Certifying the spin gap of a nine-site piece of the triangular lattice in the attractive Hubbard model

The sites, with one orbital each, lie on a triangular grid:

 1   2   3
   4       5   6
 7   8   9

The 11 nearest-neighbour bonds are 1–2–3, 5–6, 7–8–9, 1–4, 2–4, 3–5, 4–7, 4–8 and 5–9. The Hamiltonian is H = −t Σ hᵢⱼ + U Σ nᵢ↑nᵢ↓, where hᵢⱼ = Σσ (c†ᵢσ cⱼσ + h.c.) hops along a bond. Here t = 1 and U = −4, so energies are in units of t.

For 10 electrons in this finite lattice model, E(S) is the lowest energy with total spin S. Which spin lies lowest, and by how much?

Bounds are rounded outwards (lower ones down, upper ones up). Gaps and percentages come from the rounded numbers.

The one-electron levels are −2.742, −1.695, −1.414, −0.139, 0, 1, 1.414, 1.474 and 2.102, so 10 free electrons close a shell below a gap of 1.000. Site by site, the frontier orbitals are (0.50, 0, −0.50, 0, 0, 0, −0.50, 0, 0.50) at 0 and (0.41, −0.41, 0, 0, 0.41, −0.41, 0.41, −0.41, 0) at 1. Lieb's theorem for attraction gives a singlet ground state, but not the size of the gap. The table has the first four of the five possible spins.

S | multiplets | free electrons | E(S) ≤ (Lanczos vector)
0 | 5,292 | −11.98 | −25.943
1 | 7,560 | −10.98 | −23.623
2 | 2,700 | −9.43 | −19.654
3 | 315 | −6.54 | −13.944

The trial states suggest Δ = E(1) − E(0) ≈ 2.320, but a positive lower bound on Δ needs a lower bound on E(1) above −25.943. We minimize ⟨H⟩ over moments for which ⟨A†B⟩ is a positive semidefinite matrix, and verify the dual solution in interval arithmetic. The sector enters as ⟨A†Z⟩ = 0 for Z = Σnᵢ − 10 and the total Sᶻ − S and S⁺, which annihilate a multiplet's top state. Moments are averaged over the symmetry (1↔7, 2↔8, 3↔9). Rung 0 draws A and B from 1, cᵢσ, nᵢ, nᵢ↑nᵢ↓, cᵢ↑cᵢ↓ and the spins Sᵢ, and each later rung adds a family, all together with adjoints, spin-rotated images and i ↔ j.

rung | added | moments | seconds | E(0) ≥ | E(1) ≥ | Δ ≥ | Δ ≤
0 | – | 156 and 282 | 0.1 | −31.980 | −26.980 | −1.037 | 8.357
1 | nᵢ↓cᵢ↑ on the 9 sites | 216 and 402 | 0.2 | −26.689 | −24.574 | 1.369 | 3.066
2 | c†ⱼ↓cᵢ↑cᵢ↓ on the 11 bonds | 471 and 909 | 0.8 | −26.493 | −24.296 | 1.647 | 2.870
3 | nᵢcⱼ↑ on the 11 bonds | 874 and 1704 | 3.0 | −26.130 | −23.949 | 1.994 | 2.507
4 | c†ᵢσ cⱼσ′ and cᵢσ cⱼσ′ on the 11 bonds | 1117 and 2387 | 6.6 | −26.124 | −23.939 | 2.004 | 2.501
5 | Sᶻᵢcⱼ↑ + S⁻ᵢcⱼ↓ on the 11 bonds | 1640 and 3465 | 14 | −26.078 | −23.869 | 2.074 | 2.455

Rung 1 is the first to prove Δ > 0, and the last bracket is 16% as wide as the expected gap. For the other spins, rung 0 without the condition on S⁺ gives E(S) ≥ −21.427 for all S ≥ 2. So the ground state is a singlet, and these bounds put every other spin at least 2.074 higher. The differences of each rung's two lower bounds, 2.115, 2.197, 2.181, 2.185 and 2.209 from rung 1 on, are only estimates. At rung 3, a rotation-invariant mixture with only ⟨S²⟩ ≥ 2 has 874 moments and gives E(1) ≥ −26.130, a loss of 2.181. Keeping Sᶻ = 1 but dropping the condition on S⁺ gives −23.949, with no loss at these digits.

Some uncertified moments at rung 5, beside the symmetry-averaged trial states', are:

moment | S = 0, optimum | S = 0, trial | S = 1, optimum | S = 1, trial
⟨Sᶻ₁⟩ | 0.000 | 0.000 | 0.125 | 0.128
⟨Sᶻ₂⟩ | 0.000 | 0.000 | 0.116 | 0.112
⟨Sᶻ₃⟩ | 0.000 | 0.000 | 0.115 | 0.120
⟨Sᶻ₄⟩ | 0.000 | 0.000 | 0.088 | 0.079
⟨Sᶻ₅⟩ | 0.000 | 0.000 | 0.130 | 0.144
⟨Sᶻ₆⟩ | 0.000 | 0.000 | 0.072 | 0.054
⟨h₁₂⟩ | 1.035 | 1.105 | 0.840 | 0.904
⟨h₁₄⟩ | 0.886 | 0.904 | 0.922 | 1.006
⟨h₂₃⟩ | 0.907 | 0.838 | 1.028 | 1.065
⟨h₂₄⟩ | 0.750 | 0.734 | 0.709 | 0.630
⟨h₃₅⟩ | 0.872 | 0.842 | 0.911 | 0.897
⟨h₅₆⟩ | 0.942 | 0.985 | 0.787 | 0.642
electrons per orbital at −0.139 | 1.816 | 1.837 | 1.745 | 1.887
electrons per orbital at 0.000 | 1.695 | 1.756 | 1.167 | 1.012
electrons per orbital at 1.000 | 0.377 | 0.302 | 0.853 | 0.909
electrons per orbital at 1.414 | 0.232 | 0.243 | 0.222 | 0.152

For other values of U the first rungs give these lower bounds on Δ.

U | E(0) ≤ | E(1) ≤ | difference | rung 1 | rung 2 | rung 3 | rung 4
−8 | −43.415 | −38.305 | 5.110 | 3.583 | 4.051 | 4.545 | 4.555
−2 | −18.390 | −16.920 | 1.470 | 1.014 | 1.154 | 1.328 | 1.336
1 | −9.233 | −8.394 | 0.839 | 0.575 | 0.620 | 0.699 | 0.714
2 | −6.802 | −6.115 | 0.687 | 0.014 | 0.087 | 0.277 | 0.304
4 | −2.820 | −2.389 | 0.431 | −0.846 | −0.750 | −0.357 | −0.323
8 | 3.001 | 3.213 | 0.212 | −1.540 | −1.443 | −0.739 | −0.698
16 | 12.128 | 12.228 | 0.100 | −1.794 | −1.737 | −0.616 | −0.573